Completing the square for HeH₈⁹⁺ as a centred tetrahedron with a larger concentric inverted tetrahedron

Nucleus 1 (charge 2) is at the origin; nuclei 2–5 (charge 1) are 0.96 from the origin along (1,1,1), (1,−1,−1), (−1,1,−1) and (−1,−1,1); nuclei 6–9 (charge 1) are 1.44 from the origin along (−1,−1,−1), (−1,1,1), (1,−1,1) and (1,1,−1). They are held fixed. An electron in ℝ³, at distances r₁, …, r₉ from them, has H = −½Δ − 2/r₁ − 1/r₂ − … − 1/r₉ in atomic units. We bound its ground energy E from below by an inequality that holds point by point.

Bounds are rounded outwards (lower ones down, upper ones up). Gaps, and the percentages of them closed, come from the printed numbers.

For any real vector field F, ‖∇ψ + Fψ‖² ≥ 0 shows that E is at least the infimum of W = V + ½div F − ½|F|², V being H's potential. With unit vectors uᵢ pointing away from the nuclei, div uᵢ = 2/rᵢ. So F = 2u₁ + u₂ + u₃ + u₄ + u₅ + u₆ + u₇ + u₈ + u₉ cancels V exactly, but reaches |F| = 10 far away and proves only E ≥ −50.

The point group Td makes the sites within {2–5} and {6–9} equivalent. The distances are
site | to 1 | to 2–5 | to 6–9
1 | – | 0.96 (×4) | 1.44 (×4)
2 | 0.96 | 1.57 (×3) | 1.44 (×3), 2.4
6 | 1.44 | 1.44 (×3), 2.4 | 2.35 (×3)

Keep those cusps but let F = Σ fᵢuᵢ weaken with tᵢ = rᵢ/(rᵢ + 1.2). Then V + ½div F = Σ [(fᵢ − Zᵢ)/rᵢ + ½uᵢ·∇fᵢ], Zᵢ being the charges. Tuning the coefficients, and then searching among round ones nearby, gives
f₁ = 2 − t₁ + t₁² + 2.5t₁(t₂+t₃+t₄+t₅) + 0.5t₁(t₆+t₇+t₈+t₉),
f₂ = 1 − 3.5t₂ − t₂² + 2t₂t₁ + 0.5t₂t₆ + 0.5t₂(t₇+t₈+t₉),
f₆ = 1 − 1.5t₆ − 2t₆² − 1.5t₆t₁ + 2.5t₆t₂ − t₆(t₃+t₄+t₅) + 0.5t₆(t₇+t₈+t₉),
and the others by symmetry. Far away every t is 1, so Σ fᵢ = 14 + 4×0.5 + 4×(−3) = 4 and W = −8. At some nearer points, in floating point, with W from the two rounded columns before it:
point | all tᵢ | all fᵢ | V + ½div F | ½F² | W
midway 1–2 | 0.29 0.29 0.50 0.50 0.50 0.62 0.53 0.53 0.53 | 3.39 0.40 −0.17 −0.17 −0.17 −0.94 −0.16 −0.16 −0.16 | −7.116 | 1.480 | −8.596
midway 1–6 | 0.38 0.58 0.45 0.45 0.45 0.38 0.60 0.60 0.60 | 3.99 −0.31 0.05 0.05 0.05 0.32 −0.70 −0.70 −0.70 | −6.486 | 2.032 | −8.518
midway 2–7 | 0.45 0.38 0.61 0.52 0.52 0.65 0.38 0.60 0.60 | 4.56 0.30 −0.28 −0.05 −0.05 −1.23 0.29 −0.66 −0.66 | −5.866 | 2.640 | −8.506
midway 2–3 | 0.32 0.40 0.40 0.53 0.53 0.60 0.60 0.50 0.50 | 3.60 0.15 0.15 −0.22 −0.22 −0.71 −0.71 −0.06 −0.06 | −6.716 | 2.376 | −9.092
midway 6–7 | 0.41 0.57 0.57 0.41 0.41 0.49 0.49 0.63 0.63 | 4.22 −0.21 −0.21 0.20 0.20 −0.08 −0.08 −0.94 −0.94 | −6.096 | 2.978 | −9.074
At a nucleus W stays finite, but can depend on the direction of approach: −8.47 at 1, −8.29 ± 0.80 at 2 and −7.56 ± 1.00 at 6. The lowest value that a search finds is −9.095, at the distances 0.63, 1.4, 1.4, 0.79, 0.79, 1.2, 1.2, 1.9, 1.9 from the nuclei. Points prove nothing between them, so interval arithmetic covers space, up to symmetry, with about 30000 boxes, and proves W ≥ −9.1 in all of them and beyond. Hence E ≥ −9.1.

W is concave in the coefficients, so tuning them is a convex problem. The proved floors below come from unrounded coefficients, tuned with a penalty on their size and a margin far away to spare boxes; the last column is the optimum without those, on sample points and uncertified. If ten million boxes give no proof, the penalty is raised, and the table counts only the last try. Gaps are measured from the top of −8.7899 ≤ E ≤ −8.7852, which 20 Sturmian shells give in 2.2 s.
terms in fᵢ | coefficients | E ≥ | gap/(−E) | boxes | time | optimum
tᵢ | 3 | −10.7 | 22% | 2000 | 0.2 s | −10.6
up to tᵢ² | 6 | −9.7 | 10% | 80000 | 0.5 s | −9.66
up to tᵢ⁴ | 12 | −9.18 | 4.5% | 400000 | 1.3 s | −9.05
up to tᵢ², tᵢtⱼ | 16 | −9.05 | 3.0% | 60000 | 1.2 s | −8.81
up to tᵢ³, tᵢtⱼ | 19 | −9.01 | 2.6% | 100000 | 2.0 s | −8.80
up to tᵢ⁴, tᵢtⱼ, tᵢ²tⱼ, tᵢtⱼ² | 42 | −8.807 | 0.25% | 9000000 | 80 s | −8.790

From the optimum −9.66, two more powers of tᵢ close 70% of the gap, and the products tᵢtⱼ instead close 97%. Leaving out one product and its symmetric partners lowers the optimum −8.81 to −8.84 for t₁t₂ (0.96 apart), −8.84 for t₁t₆ (1.44 apart), −8.82 for t₂t₆ (2.4 apart) and −8.82 for t₂t₇ (1.44 apart), but widens the fourth row's optimal gap by under a fifth for t₂t₃ (1.57 apart) or t₆t₇ (2.35 apart).